A moment bootstrap for the attractive Hubbard model on the kagome lattice at n = 3/2

Spin-½ electrons move on an infinite two-dimensional lattice with sites A, B and C in each cell. Each cell's bonds, with the far end's cell offset in brackets, are A–B, A–C, B–C, B–A(1,0), C–A(0,1), B–C(1,−1). Each site has four bonds.

  H = −Σ_bonds t T_ij + Σ_sites U d_i,

with T_ij = Σ_σ (c†_iσ c_jσ + h.c.), n_i = n_i↑ + n_i↓ and d_i = n_i↑ n_i↓. Here t = 1 and U = −6. There are n = 3/2 electrons per site, or 9/2 per cell, and e is the ground-state energy per site. Which families of operators raise the lower bound on e most?

Bounds on e are rounded outwards (lower ones down, upper ones up). Gaps and percentages come from the rounded bounds.

For any operators O_a, the matrix ⟨O_a† O_b⟩ is positive semidefinite. The expectation values (moments) of a ground state averaged over the symmetries of H obey this. So the least energy of all symmetric moments that do, and that have the given density, is a lower bound, which a sum of squares certifies. Sites are named by position, so B10 is site B of cell (1,0). The equation of motion
  [c↑(A11), H] = −[c↑(B01) + c↑(C10) + c↑(B11) + c↑(C11)] − 6 n↓(A11) c↑(A11)
suggests which O to try.

Positive density matrices on single bonds, kept throughout, give e ≥ −5.8861. At that optimum the amplitudes g = ⟨c†_i↑ c_j↑⟩ around a site have Σg² = 4 × 0.234² ≈ 0.219, above Pauli's limit ⟨n↑⟩(1 − ⟨n↑⟩) = 0.750 × 0.250 ≈ 0.188. Operators are taken from windows: those of radius 0 to 2, counted in bonds, around the sites A00 B00 C00 hold 3, 9 and 21 sites. Taking as O every c_i and c†_i in the largest window gives −5.3996. That optimum has Σg² = 4 × 0.125² ≈ 0.063. The site is empty, spin up, spin down or doubly occupied with probabilities 0.233, 0.017, 0.017 and 0.733, for which Cauchy–Schwarz allows 0.017(√0.233 + √0.733)² ≈ 0.030, so no state has these moments. Adding b_iσ = (2n_i,−σ − 1)c_iσ gives −5.0399. With windows of radius 0, 1 and 2 this bound is −5.1375, −5.0654 and −5.0399.

Upper bounds come from trial states. Uncorrelated sites, filled at random so as to minimize just the on-site terms, have energy −4.5. A BCS state (on-site pair amplitudes up to 0.38) gives e ≤ −4.8931. Separate strips holding 8/9 of the bonds, in matrix-product states of bond dimension 120, give e ≤ −4.8887. A gap is the distance from a lower bound to −4.8931, relative to the energy −4.5 + 4.8931 = 0.3931 gained over the uncorrelated sites.

Each round now tries every remaining family and keeps the best. One-site operators fill the window of radius 2, and the others that of radius 1, which has 12 bonds. Here a pair i, j is a bond; a triple i, j, k is any three connected sites; l is two bonds from i; ñ_i = n_i − 1; S is the spin. Adjoints and all spin components are included. The 3-site ρ is the density matrix of the sites A00 B00 C00, A01 B01 C10 and A00 B00 A10. A ground state also has ⟨[H, O]⟩ = 0, which is tried for number-conserving O of low degree whose equation needs no new moments. Trials above a size limit were skipped. Each entry is the rise of the rounded lower bound, in percent of the distance 0.1468 from −5.0399 to the upper bound, and 0 stands for anything under 0.05.
family | new moments at first | round 1 | round 2 | round 3 | round 4 | round 5
{n_i, n_i², S_i, c†_i c_j} | 149 | 1.5 | 0.3 | 0 | 0.1 | 0.3
{c_i c_i, c_i c_j} | 53 | 0 | 0 | 0 | 0 | 0
ñ_i c_j | 105 | 45.6 | kept | kept | kept | kept
S_i c_j | 132 | 39.0 | 6.4 | 2.8 | not tried | not tried
c†_i c_j c_j | 106 | 10.6 | 10.8 | kept | kept | kept
ñ_i ñ_j | 13 | 0 | 0 | 0 | 0 | 0
{c†_i b_j, b†_i b_j} | 265 | 0 | 0 | 0 | not tried | not tried
S_i b_j | 132 | 1.6 | 3.5 | 2.0 | not tried | not tried
c†_i c_j c_k | 793 | 3.3 | 7.0 | 4.4 | kept | kept
c†_i c_l | 52 | 0 | 0 | 0 | 0 | 0
c_i c_l | 30 | 0 | 0 | 0 | 0 | 0
S_i c_l | 175 | 0 | 0.4 | 0 | not tried | not tried
3-site ρ | 114 | 8.6 | 0.5 | 0.7 | 0.3 | 0.3
⟨[H, O]⟩ = 0 | 0 | 0 | 0 | 0 | 0.3 | kept
Once ñ_i c_j is in, the gain from c†_i c_j c_k grows from 3.3% to 7.0%. Once ñ_i c_j is in, the gain from S_i b_j grows from 1.6% to 3.5%. Most of what S_i c_j offered in round 1 is also supplied by ñ_i c_j. Most of what 3-site ρ offered in round 1 is also supplied by ñ_i c_j.

In the ladder each row adds to those above it. The last columns are some uncertified means at one optimum. Sums and limits use their unrounded values.
added | moments | largest matrix | seconds for this solve alone | lower bound | gap | d_i | T_ij | S_i·S_j | Σg² | its Cauchy–Schwarz limit
bonds only | 10 | 4 | <0.1 | −5.8861 | 253% | 0.669 | 0.936 | −0.122 | 0.219 | 0.122
c_i | 23 | 21 | <0.1 | −5.3996 | 129% | 0.733 | 0.500 | −0.025 | 0.063 | 0.030
b_i | 53 | 42 | <0.1 | −5.0399 | 37% | 0.702 | 0.413 | −0.019 | 0.043 | 0.079
ñ_i c_j | 158 | 66 | 0.2 | −4.9729 | 20% | 0.699 | 0.390 | −0.027 | 0.038 | 0.084
c†_i c_j c_j | 308 | 90 | 0.5 | −4.9570 | 16% | 0.701 | 0.377 | −0.021 | 0.036 | 0.082
c†_i c_j c_k | 1354 | 186 | 15 | −4.9506 | 15% | 0.701 | 0.371 | −0.020 | 0.034 | 0.080
⟨[H, O]⟩ = 0 | 1354 | 186 | 15 | −4.9501 | 15% | 0.701 | 0.373 | −0.021 | 0.035 | 0.081
3-site ρ | 1410 | 186 | 17 | −4.9496 | 14% | 0.700 | 0.374 | −0.019 | 0.035 | 0.082
A spin with four neighbours has Σ_j S_i·S_j ≥ −1.5. In the row 'c_i', a site holds a spin with probability 0.034, which allows −0.051, yet the sum is −0.100. The later rows respect this to 0.01.

From the bound −4.9496 after round 5, leaving out b_i costs 0.0869; c_i costs 0.0612; c†_i c_j c_j costs 0.0119; ñ_i c_j costs 0.0067; c†_i c_j c_k costs 0.0063; ⟨[H, O]⟩ = 0 costs 0.0006; 3-site ρ costs 0.0005.

The gap 0.0565 of the best bound splits among the terms of H by the difference of their uncertified means:
term | coefficient per site | mean in the bound | in the best trial state | part of the gap
d_i | −6 | 0.70038 | 0.70285 | −0.0148
T_ij | −2 | 0.37361 | 0.33803 | 0.0712
These approximate parts add up to 0.0564.

Result: −4.9496 ≤ e ≤ −4.8931, a gap of 14%.